The spatial extent of cis-diazene from density matrices under an energy cap

cis-Diazene, HNNH, is a chain H–N–N–H with dihedral angle τ (0° is cis), with its middle bond along z, lying in the yz plane when planar. It has N–H = 1.05 Å, N–N = 1.23 Å, ∠HNN = 113° and τ = 0°. Ĥ is the Coulomb Hamiltonian of 8 electrons (8 more are frozen) in 8 orbitals: 3a₁² 4a₁² 1b₁² 3b₂² of Hartree–Fock (RHF) in cc-pVDZ, and the 4 virtual combinations closest to the STO-3G space. Its rounded integrals define a finite-basis problem, not the continuum one. Energies are in mEh, with totals counted from E(RHF) = −109.997 Eh. The Fock levels are 3a₁ −748 (70% on N), 4a₁ −570 (100% on N), 1b₁ −517 (100% on N), 3b₂ −399 (80% on N), 1a₂ 214 (100% on N), 5a₁ 457 (61% on H), 4b₂ 636 (52% on H) and 5b₂ 841 (99% on N). Percentages are uncertified weights of orbitals on sets of like atoms and, below, of vectors in excitations i → a of the RHF determinant (only the largest are listed).

ψ is the lowest of 480 ¹A₁ states (in C₂v), and A is the spatial extent, Σr² over the 8 active electrons, about the centre of nuclear charge (in a₀²). Operators are projected on these states. Enclose ⟨A⟩ in ψ by semidefinite programs over the 334 elements of the one- and two-electron density matrices, given the electron number N, the spin S and an upper bound U on the energy. Bounds are rounded outwards. Widths are taken from the printed bounds; other table entries, intermediate steps and diagnostics use unrounded values.

The one-electron matrix of A has the rounded eigenvalues 2.35, 3.04, 3.55, 3.8, 3.97, 4.81, 8.55, 8.98. Filling the unrounded ones from either end with 4 pairs gives A₋ = 25.4 ≤ A ≤ A₊ = 52.7. Shell by shell, RHF gives 2×4.678 (3a₁) + 2×4.727 (4a₁) + 2×3.804 (1b₁) + 2×5.720 (3b₂) ≈ 37.86. Every state has ⟨O†O⟩ ≥ 0 for O ~ aa (D), a†a† (Q) and a†a (G), and ⟨O†O + OO†⟩ ≥ 0 for aaa (T1) and a†aa (T2). For O ~ a†a that keep its spin and spatial symmetry, the eigenstate ψ also obeys 6 Brillouin equations ⟨[Ĥ, O]⟩ = 0 (B) and, being the lowest, stability, ⟨[O†, [Ĥ, O]]⟩ ≥ 0 (St). So ⟨A⟩ lies between the extremes of A over all density matrices that pass these tests and have ⟨Ĥ⟩ ≤ U; no gap is needed. With U = −90.16, from full CI, verified dual solutions give these intervals, whose widths are in units of 0.140, the distance from RHF's 37.857 to the uncertified true 37.997:
conditions | largest block | seconds | energy ≥ | ⟨A⟩ | width
D and occupations ≤ 2 | 14 | 0.71 | −2669 | [25.6, 52.2] | 190
DQ | 14 | 0.55 | −999 | [32.5, 45.2] | 91
DQG | 20 | 1.3 | −105 | [36.9, 39.2] | 16
DQG + B | 20 | 1.2 | −105 | [37.75, 38.30] | 3.9
DQG + T1 + T2 | 144 | 29 | −90.59 | [37.80, 38.20] | 2.9
DQG + T1 + T2 + B | 144 | 26 | −90.59 | [37.957, 38.039] | 0.59

B removes 76% of the DQG width. It cannot raise the energy bound, since the relaxed set is closed under orbital rotations. T1 and T2 take the distance from that bound to U from 14.84 to 0.43, for which a square-root law predicts a width of 2.3×√(0.43/14.84) ≈ 0.39; it is 0.4. Keeping occupations between 0 and 2, DQG + B gives [37.62, 38.37] without D, [37.42, 38.37] without Q and [33.7, 44.0] without G.

On states of this N and S, with the squares O†O sorted by O's spin, the DQG certificates read, with rounded multipliers, A − 36.9 ⪰ 0.0385(U − Ĥ) + squares, whose mean in ψ includes 62% from singlet G, 16% from triplet G and 9.9% from singlet D; and 39.2 − A ⪰ 0.0399(U − Ĥ) + squares, whose mean in ψ includes 66% from singlet G, 16% from triplet G and 9.3% from singlet D. DQG's extreme one-electron density matrices (uncertified) differ most in:
element | of A | at the minimum | in ψ | at the maximum
3b₂–4b₂ | 2.17 | −0.062 | 0.044 | 0.171
3a₁–5a₁ | 2.59 | −0.114 | −0.005 | 0.095
3b₂–5b₂ | 0.62 | −0.043 | −0.017 | 0.008
4a₁–5a₁ | 0.18 | −0.018 | 0.008 | 0.013
The minimum has |⟨[Ĥ, O]⟩| = 250 for the rotation of 3a₁ into 5a₁, and a violated doublet T2 condition, led by a†(3b₂) a(3b₂) a(1a₂). The maximum has |⟨[Ĥ, O]⟩| = 260 for the rotation of 3a₁ into 5a₁, and a violated doublet T2 condition, led by a†(3b₂) a(3b₂) a(1a₂).

Looser caps give these intervals, beside the extremes over genuine states under the same cap:
cap U | all ¹A₁ states (uncertified) | DQG | DQG + B | DQG + B + St
none | – | [25.4, 52.7] | [29.1, 51.5] | [32.0, 47.0]
0 (RHF) | [35.3, 40.9] | [35.1, 41.2] | [36.8, 39.0] | [36.8, 39.0]
−86.2 (CISD) | [37.4, 38.6] | [36.7, 39.4] | [37.70, 38.34] | [37.70, 38.34]
−90.16 (full CI) | [37.975, 38.019] | [36.9, 39.2] | [37.75, 38.30] | [37.75, 38.30]

Under the RHF and CISD caps, DQG + B gives a narrower interval than perfect knowledge of which density matrices belong to states would. With no cap, B and St leave 55% of DQG's interval, and B alone 82%. The RHF value, 37.8574, is first excluded by DQG + T1 + T2 + B, and that proves that correlation in this space raises ⟨A⟩ by 0.099 to 0.182 a₀².